He⁺ in a spherical cavity with a harmonic potential: local-energy bounds

In atomic units, H = −½∇² − 2/r + 0.125r² acts in the 3D continuum region r < 1.5, with ψ = 0 at r = 1.5. Bound E, the lowest level with ℓ = 0, from both sides. Levels are counted within that sector.

Bounds, including intermediate ones, are rounded outwards (lower ones down, upper ones up). Gaps and shortfalls come from the printed numbers.

The term 0.125r² is at least 0. Removing the wall at r = 1.5 lowers every level, to the Coulomb level n = 1, so E ≥ −2²/(2·1²) = −2.000. A share 0.95 of the kinetic energy holds −2/r above its level n = 1, −2/0.95. The other 0.05 sees the empty cavity, whose lowest level exceeds 2.193, so E ≥ 0.05·2.193 − 2/0.95 ≥ −1.996. The tangent 2/r ≤ (1/8)/r² + 8 turns the empty cavity's Bessel order 1/2 into 0. That function's first positive zero exceeds 2.404, so E ≥ 2.404²/4.5 − 8 ≥ −6.716.

Put r = 1.5x and write the radial function as f(x). On 0 < x < 1,
  Hf = [−64x f″ − 128f′ − (384 − 81x³)f]/(288x).
The boundary condition is f(1) = 0. If f > 0 inside, E lies between the extremes of the local energy e = Hf/f (Barta). For e to stay finite, f needs f′(0) = −3f(0) (the cusp) and f″(1) = −2f′(1).

For f = a₀ + a₁x + a₂x² + a₃x³ that means 3a₀ + a₁ = 0, a₀ + a₁ + a₂ + a₃ = 0 and a₁ + 3a₂ + 6a₃ = 0, so f = 1 − 3x + 3x² − x³ = (1 − x)(1 − 2x + x²). It has a multiple zero at an end, and gives no two-sided bound.

Degree 4 allows:
  f = (1 − x)(6 − 12x + 10x² − 3x³) = 6 − 18x + 22x² − 13x³ + 3x⁴,
  f′ = −18 + 44x − 39x² + 12x³,
  f″ = 44 − 78x + 36x²,
  288x·Hf = −1536x + 1536x² + 1638x³ − 2610x⁴ + 1782x⁵ − 1053x⁶ + 243x⁷,
  e = (−512 + 546x² − 324x³ + 270x⁴ − 81x⁵)/(576 − 1152x + 960x² − 288x³).
Expand both polynomials in x^j(1 − x)^(5 − j):
j | numerator | denominator | ratio
0 | −512 | 576 | −0.89
1 | −2560 | 1728 | −1.48
2 | −4574 | 2112 | −2.17
3 | −3806 | 1440 | −2.64
4 | −1300 | 576 | −2.26
5 | −101 | 96 | −1.05
The denominators are positive, so f has no other zero and e is a weighted mean of the ratios. Rows 3 and 0, rounded outwards, prove −2.65 ≤ E ≤ −0.88. Subdivision sharpens that to −2.17 ≤ E ≤ −0.88, with e least near x = 0.67.

Degree 7 does better:
  f = (1 − x)(101 − 202x + 225x² − 170x³ + 94x⁴ − 34x⁵ + 6x⁶) = 101 − 303x + 427x² − 395x³ + 264x⁴ − 128x⁵ + 40x⁶ − 6x⁷,
  f′ = −303 + 854x − 1185x² + 1056x³ − 640x⁴ + 240x⁵ − 42x⁶,
  f″ = 854 − 2370x + 3168x² − 2560x³ + 1200x⁴ − 252x⁵,
  288x·Hf = −47616x + 139392x² − 178059x³ + 119841x⁴ − 23781x⁵ − 25851x⁶ + 23688x⁷ − 10368x⁸ + 3240x⁹ − 486x¹⁰,
  e = (−15872 + 30592x − 28761x² + 11186x³ + 3259x⁴ − 5358x⁵ + 2538x⁶ − 918x⁷ + 162x⁸)/(9696 − 19392x + 21600x² − 16320x³ + 9024x⁴ − 3264x⁵ + 576x⁶).
Expand both polynomials in x^j(1 − x)^(8 − j):
j | numerator | denominator | ratio
0 | −15872 | 9696 | −1.6370
1 | −96384 | 58176 | −1.6568
2 | −259033 | 157344 | −1.6463
3 | −407780 | 249024 | −1.6375
4 | −412546 | 251424 | −1.6408
5 | −273794 | 165888 | −1.6505
6 | −115521 | 69984 | −1.6507
7 | −28348 | 17280 | −1.6405
8 | −3172 | 1920 | −1.6521
Rows 1 and 0, rounded outwards, prove −1.6568 ≤ E ≤ −1.6369. Subdivision sharpens that to −1.6521 ≤ E ≤ −1.6369, with e least at x = 1.

The next level in the sector is Δ ≈ 6.19 higher. Polynomials fitted to flatten e about a numerical solution's energy, checked exactly, give:
degree | lower | upper | gap/Δ | seconds
5 | −1.75 | −1.49 | 0.042 | 0.008
7 | −1.6476 | −1.6432 | 7.1e-4 | 0.01
9 | −1.645437 | −1.645384 | 8.6e-6 | 0.02
11 | −1.64541107 | −1.64541059 | 7.8e-8 | 0.02

At E ≈ −1.645 the eigenfunction's series begins 1 − 3x + 4.23x² − 3.97x³ + 2.82x⁴ − 1.67x⁵, and f/101 begins 1 − 3x + 4.23x² − 3.91x³ + 2.61x⁴ − 1.27x⁵. The printed f of degree 7 has ⟨r⟩ ≈ 0.5728, against 0.5728 for the eigenfunction (both uncertified). Its bounds are 0.0025 Δ apart, while its mean energy is only 6.9e-9 Δ above E (from unrounded values). The comparison bounds fall short of the best upper bound by 0.057 Δ (free atom), 0.057 Δ (shared kinetic energy) and 0.82 Δ (inverse-square tangent).

The sector's lowest level of H + g/r is concave in g, with slope ⟨1/r⟩. Local-energy bounds put it above −1.4076 at g = 0.1, above −1.8894 at g = −0.1 and below −1.6454 at g = 0. The two chords give 2.378 ≤ ⟨1/r⟩ ≤ 2.440.